Quantum energy of scalar vibrations on the stacked trellis lattice with two types of bond at T = 1/4

The infinite stacked trellis lattice has sites A and B in each cell (r₁,r₂,r₃). With a bare letter meaning cell 0, the bonds of type 1 are the translates of A–A(0,0,1), A–B, A–B(−1,0,0), A–B(0,−1,0) and B–B(0,0,1); those of type 2 are the translates of A–A(1,0,0) and B–B(1,0,0). Each site has one displacement u, with mass 1. Bonds have energy ½κ(u − u′)², with κ = 2 on type 1 and 1 on type 2. With ħ and Boltzmann's constant 1, bound W, the excess of the quantum over the classical mean energy per mode.

Bounds are rounded outwards (lower ones down, upper ones up), and the gaps between them come from the printed numbers.

W is the mean of g = T(y coth y − 1), y = 2√x, over the eigenvalues x = ω² of D, the matrix of force constants. As a sum of 2Tx/(x + ν²) over Matsubara frequencies ν, g(x) has derivatives of alternating sign. The largest absolute row sum of D is 24, so x ≤ 24.

Summing the squares in a row of Dᵏ gives the diagonal of D²ᵏ.
D²: 12² + 5×2² + 2×1² = 166; D⁴: 166² + 3×48² + 2×44² + 2×20² + 6×8² + 14×4² + 2×1² = 39750.

For k = 0, 1, …, the moments mₖ = ⟨xᵏ⟩ begin 1, 12, 166, 2496, 39750, 660472, 11335996, 199558560. The means of (24 − x)xᵏ begin 12, 122, 1488, 20154, 293528, 4515332.

A Gauss, Radau or Lobatto rule replaces the spectrum by a few weighted nodes with the same moments up to order K, fixing none, one or both ends of x's range as nodes. The others are the roots of a polynomial that is orthogonal under the weight which vanishes at those ends. The rule integrates a Hermite interpolant of g, whose remainder has one sign, so rules with a node at 0 give lower bounds and the others upper bounds.
K = 1: Lobatto gives (1/2) g(0) + (1/2) g(24), so W ≥ 1.099.
   Gauss gives g(12), so W ≤ 1.483.
K = 2: Radau gives (11/83) g(0) + (72/83) g(83/6), so W ≥ 1.396.
   Radau gives (72/83) g(61/6) + (11/83) g(24) ≈ 1.1661 + 0.2915, so W ≤ 1.458.
K = 3: Lobatto gives (743/8928) g(0) + 0.8474 g(744/61) + (599/8640) g(24) ≈ 0 + 1.268 + 0.152, so W ≥ 1.420.
   Gauss, from the roots of 11x² − 252x + 1198, gives 0.4422 g(6.733) + 0.55776 g(16.177) ≈ 0.4632 + 0.9822, so W ≤ 1.446.
K = 4: Radau, from the roots of 599x² − 15666x + 92121, gives 0.03868 g(0) + 0.54948 g(8.9282) + 0.411841 g(17.2254) ≈ 0 + 0.68357 + 0.75168, so W ≥ 1.4352.
   Radau, from the roots of 743x² − 15078x + 61161, gives 0.32472 g(5.6037) + 0.64728 g(14.690) + 0.027998 g(24) ≈ 0.30322 + 1.07861 + 0.06158, so W ≤ 1.4435.
K = 5: Lobatto, from the roots of 61161x² − 1455316x + 7646487, gives 0.02843 g(0) + 0.446255 g(7.83216) + 0.51046 g(15.963) + 0.014854 g(24) ≈ 0 + 0.51290 + 0.89212 + 0.03267, so W ≥ 1.4376.
   Gauss, from the roots of 3563x³ − 119200x² + 1143933x − 2833244, gives 0.16627 g(3.831) + 0.56027 g(11.373) + 0.27346 g(18.251) ≈ 0.1213 + 0.8047 + 0.5158, so W ≤ 1.4418.
K = 6: Radau, from the roots of 1416622x³ − 52558501x² + 589914936x − 1920882115, gives 0.01600 g(0) + 0.24994 g(5.7285) + 0.521750 g(12.6273) + 0.212313 g(18.7455) ≈ 0 + 0.23666 + 0.79658 + 0.40654, so W ≥ 1.4397.
   Radau, from the roots of 2608430x³ − 80857643x² + 707434608x − 1546762301, gives 0.12972 g(3.2963) + 0.510885 g(10.3932) + 0.35315 g(17.309) + 0.0062493 g(24) ≈ 0.08549 + 0.69579 + 0.64634 + 0.01375, so W ≤ 1.4414.

Gaps are relative to the last row's midpoint, W ≈ 1.44, and some odd K are skipped.
K | W ≥ | W ≤ | gap/W
6 | 1.4397 | 1.4414 | 0.12%
7 | 1.44018 | 1.44101 | 0.058%
8 | 1.44056 | 1.44093 | 0.026%
10 | 1.440731 | 1.440819 | 0.0061%
12 | 1.440768 | 1.440791 | 0.0016%
14 | 1.4407779 | 1.4407834 | 0.00038%
16 | 1.4407800 | 1.4407815 | 0.00010%
These rules and 16 exact moments took 0.1 s. The Wigner–Kirkwood series begins 4 − 664/45 + 26624/315 − 33920/63 ≈ −464.6, with growing terms. Over a range of T, K = 8 gives:
T | W ≥ | W ≤
1 | 0.828758 | 0.828759
1/2 | 1.200508 | 1.200518
1/4 | 1.44056 | 1.44093
1/8 | 1.5644 | 1.5657
1/16 | 1.6264 | 1.6282

Taking diagonal elements on B alone, with moments 1, 12, 166, 2496, 39750, 660472, …, bounds its kinetic energy per coordinate: 0.84539003 ≤ ⟨p²/2m⟩ ≤ 0.84539073, where classically it is 1/8.